Is there a gap in a weighted Fredkin chain?

Each site of an infinite chain has the states |u⟩, |d⟩, and H = Σhᵢ, where hᵢ acts on 3 consecutive sites as P₁ + 2P₂ + P₃, with orthogonal projectors on
P₁: 2|udu⟩ − |uud⟩
P₂: 2|dud⟩ − |udd⟩
P₃: |uuu⟩
Bound Δ, the infimum of the positive spectrum over all finite defects and domain walls between zero-energy states.

All bounds are rounded outwards (lower ones down, upper ones up). The percentage width comes from the printed bounds, as does the percentage after “at least”, which is rounded down.

The moves conserve the count N(d). Up to period 3, the repeating pattern on which no term acts is d.

Upper bounds. H maps a finite defect in such patterns only to other shapes and positions of it, and any positive level among these is at least Δ (z is the Bloch phase per step, tried at ±1). A search of hundreds of defects for low levels gave these examples:
- …ddd u ddd… only hops, in steps of 1. On it 5H = 10 − 4z − 4z⁻¹. At z = 1 this is 2/5.
- …ddd uu ddd… reaches more than 1000 shapes. Keeping 3, 10, 40, 200, 1000 of them, always adding the narrowest neighbour (widths up to 4, 11, 41, 201, 1001), and minimizing ⟨H²⟩/⟨H⟩, which ignores zero modes, gives Δ ≤ 0.253, 0.173, 0.172, 0.172, 0.172, the last at z = 1.

On 4 sites, h₁+h₂ splits the strings on which it acts into connected classes:
uuuu: 2
uuud uudu uduu: [[6,−2,0], [−2,5,−2], [0,−2,4]]/5, eigenvalues 2/5, 1, 8/5
uudd udud: [[3,−6], [−6,12]]/5, eigenvalues 0, 3
uddu duud dudu: [[2,0,−4], [0,1,−2], [−4,−2,12]]/5, characteristic polynomial x(25x² − 75x + 18), eigenvalues 0, (15 − 3√17)/10, (15 + 3√17)/10
uddd dudd ddud: [[2,−4,0], [−4,10,−4], [0,−4,8]]/5, eigenvalues 0, 6/5, 14/5
duuu: 1

On 5 sites, h₁+h₂+h₃ has these lowest classes:
uuuud uuudu uuduu uduuu: [[11,−2,0,0], [−2,10,−2,0], [0,−2,5,−2], [0,0,−2,9]]/5, characteristic polynomial (x − 2)(25x³ − 125x² + 187x − 79), eigenvalues 0.716, 1.72, 2, 2.56
uuudd uudud uuddu uduud ududu: [[8,−6,0,0,0], [−6,13,0,−2,0], [0,0,3,0,−6], [0,−2,0,5,−2], [0,0,−6,−2,16]]/5, characteristic polynomial 625x⁵ − 5625x⁴ + 16775x³ − 18675x² + 7356x − 576, eigenvalues 0.103, 0.643, 1.09, 3.44, …
uuddd ududd uddud duudd dudud: [[3,−6,0,0,0], [−6,14,−4,0,0], [0,−4,10,0,−4], [0,0,0,3,−6], [0,0,−4,−6,20]]/5, characteristic polynomial x(625x⁴ − 6250x³ + 19725x² − 20100x + 3204), eigenvalues 0, 0.194, 1.59, 3.57, 4.64
udduu duuud duudu duduu: [[2,0,0,−4], [0,6,−2,0], [0,−2,5,−2], [−4,0,−2,12]]/5, characteristic polynomial 125x⁴ − 625x³ + 920x² − 420x + 32, eigenvalues 0.0945, 0.663, 1.48, 2.77
udddu duddu dduud ddudu: [[2,−4,0,0], [−4,10,0,−4], [0,0,1,−2], [0,−4,−2,12]]/5, characteristic polynomial x(25x³ − 125x² + 152x − 20), eigenvalues 0, 0.149, 1.70, 3.15

Lower bounds. Let εₘ be the least nonzero level of m consecutive terms with open ends. Terms more than 2 apart commute, so their products are ≥ 0, and ‖h‖ ≤ 2. Squaring the block and adding its translates, as Knabe did, then gives Δ ≥ (mεₘ − 2² × 2)/(m − 2), which no length below makes positive. More flexibly, a semidefinite program makes Σᵢⱼhᵢhⱼ/(m − |i − j|) − γΣhᵢ/m + Y⊗1 − 1⊗Y ≥ 0 on the block, where Y acts on the excited states of m − 1 terms, within each class of strings that they connect. Over all translates Y cancels and only distant products are missing, so H² ≥ γH and Δ ≥ γ.
m | largest matrix | εₘ ≥ | in the class of | unknowns in Y | γ | seconds
3 | 5 | 0.0945 | udduu | 15 | fails (≈ −1.6) | 0.02
4 | 9 | 0.0122 | uudddu | 60 | fails (≈ −0.30) | 0.03
5 | 14 | 0.00108 | uuddddu | 210 | 0.107 | 0.1
6 | 28 | 0.00007 | uudddddu | 735 | 0.153 | 0.4
7 | 48 | 0.000004 | uuddddddu | – | – | 0.02
8 | 90 | 0.0000003 | uudddddddu | – | not run | 0.05
9 | 165 | 0.00000001 | uuddddddddu | – | not run | 0.2

What mattered at m = 6. Each version of that inequality is limited by a worst block state (uncertified), whose products at distance 0, 1, … add up to about the best γ, in units of its energy. With Y = 0 it has 37, 19, 32, 9, 2, 1% of its energy on successive terms, whereas Y forces equal shares.
version | % of its energy in the leading parts of h | products by distance | γ
Y = 0 | P₂: 91, P₁: 9 | 1.911, −0.565, −1.912, 0.031, 0.003, 0.0001 | none
no products beyond distance 2 | P₂: 67, P₁: 33, the rest: <1 | 1.665, −0.625, −1.591 | none
full | P₂: 92, P₁: 8, the rest: <1 | 1.921, −0.738, −1.048, 0.016, 0.002, 0.001 | 0.153

So 0.153 ≤ Δ ≤ 0.172, a width of 11% of the upper bound. The level ε₉ ≤ 0.00000002, with ≈0, ≈0, <1, 1, 5, 25, 61, 2, 6% of its energy on successive terms, lies at least 99% below Δ: the ends put it inside the bulk gap.